Barta's bound for the XXZ model on a 9-site fragment of the honeycomb lattice

For 9 spins 1/2, H = Σ (SᵢˣSⱼˣ + SᵢʸSⱼʸ + 0.5 SᵢᶻSⱼᶻ) over 9 bonds: 1–2, 2–3, 2–5, 3–6, 4–5, 5–8, 6–7, 6–9, 8–9. Bound the lowest energy E with total Sᶻ = 1/2, and the step from E to the lowest energy with Sᶻ = 3/2.

Bounds are rounded outwards (lower ones down, upper ones up) unless marked “about”, and the stars' minima are rounded down. Errors and the step's range come from the printed bounds.

Rotating the sublattice {2,4,6,8} by π about z (Marshall) makes every exchange element −1/2, so E ≥ min Hψ/ψ for any ψ > 0 on the 126 configurations with 4 spins down. If a counts antiparallel bonds, ψ = 1 has Hψ/ψ = 1.125 − 0.75a. As a is at most 9 and averages 9×2×4×5/(9×8) = 5, −5.625 ≤ E ≤ −2.625.

Take ψ = tᵃ with t = 1.31. Exchanging an antiparallel bond's spins adds −½t^(the change in a) to the diagonal energy. The worst configuration at each a:
a | configurations | down spins of the worst | Hψ/ψ
9 | 1 | {2,4,6,8} | −1.125 − ½(4t⁻² + 4t⁻³ + t⁻⁴) ≥ −3.350
8 | 2 | {1,3,5,9} | −0.875 − ½(2t⁻¹ + 3t⁻² + 2t⁻³ + t⁻⁴) ≥ −3.128
7 | 14 | {2,5,7,9} | −0.625 − ½(t + 3 + 2t⁻¹ + t⁻²) ≥ −3.835
6 | 29 | {3,4,6,8} | −0.375 − ½(t³ + 2 + 2t⁻¹ + t⁻²) ≥ −3.554
5 | 36 | {2,5,7,8} | −0.125 − ½(3t² + t + 1) ≥ −3.855
4 | 25 | {2,3,5,8} | 0.125 − ½(t³ + 3t²) ≥ −3.574
3 | 15 | {4,5,7,8} | 0.375 − ½(t⁴ + 2t²) ≥ −2.814
2 | 4 | {4,5,8,9} | 0.625 − ½(t⁴ + t³) ≥ −1.972
So E ≥ −3.855. Raising t worsens the row a = 5, and lowering it a = 7. Numerically, those values of a hold 15% and 38% of the true state's weight.

For comparison, a star of d bonds with Sᶻ = m has its lowest level at −Δ/4 − ½√((d+1)²/4 + (Δ² − 1)m²) if |m| ≤ (d − 1)/2, where Δ = 0.5 is the zz coupling. Its polarized states, at Δd/4, lie higher. H is the sum of the stars of 1, 2 and 3 bonds around {2,4,6,8}, with the minima −0.125 − 2/4, −0.125 − ½√(1.5² − 0.75×0.5²) and −0.125 − 4/4, so E ≥ −0.625 − 0.844 − 2×1.125 = −3.719.

The eigenvector certifies −3.23120 ≤ E ≤ −3.23119. Barta's and Rayleigh's bounds, each optimized, with parameters counted after symmetry and errors relative to that upper end:
  tᵃ (1 parameter): −3.837 (19%) and −3.127 (3.2%)
  a factor per bond and site (17 parameters): −3.456 (7.0%) and −3.187 (1.4%)
  + pairs at distance 2 (29 parameters): −3.361 (4.0%) and −3.213 (0.56%)
  + all pairs (35 parameters): −3.318 (2.7%) and −3.220 (0.35%)
Rayleigh's best t is about 1.406, and at its unrounded value Barta's bound is about −4.3.

With 3 spins down, such functions give [−2.944, −2.8752]. So by them alone the step lies between −2.944 + 3.22 = 0.276 and −2.8752 + 3.318 = 0.4428. That sector's eigenvector certifies [−2.88018, −2.88017], and the two eigenvectors narrow the difference to [0.35101, 0.35103].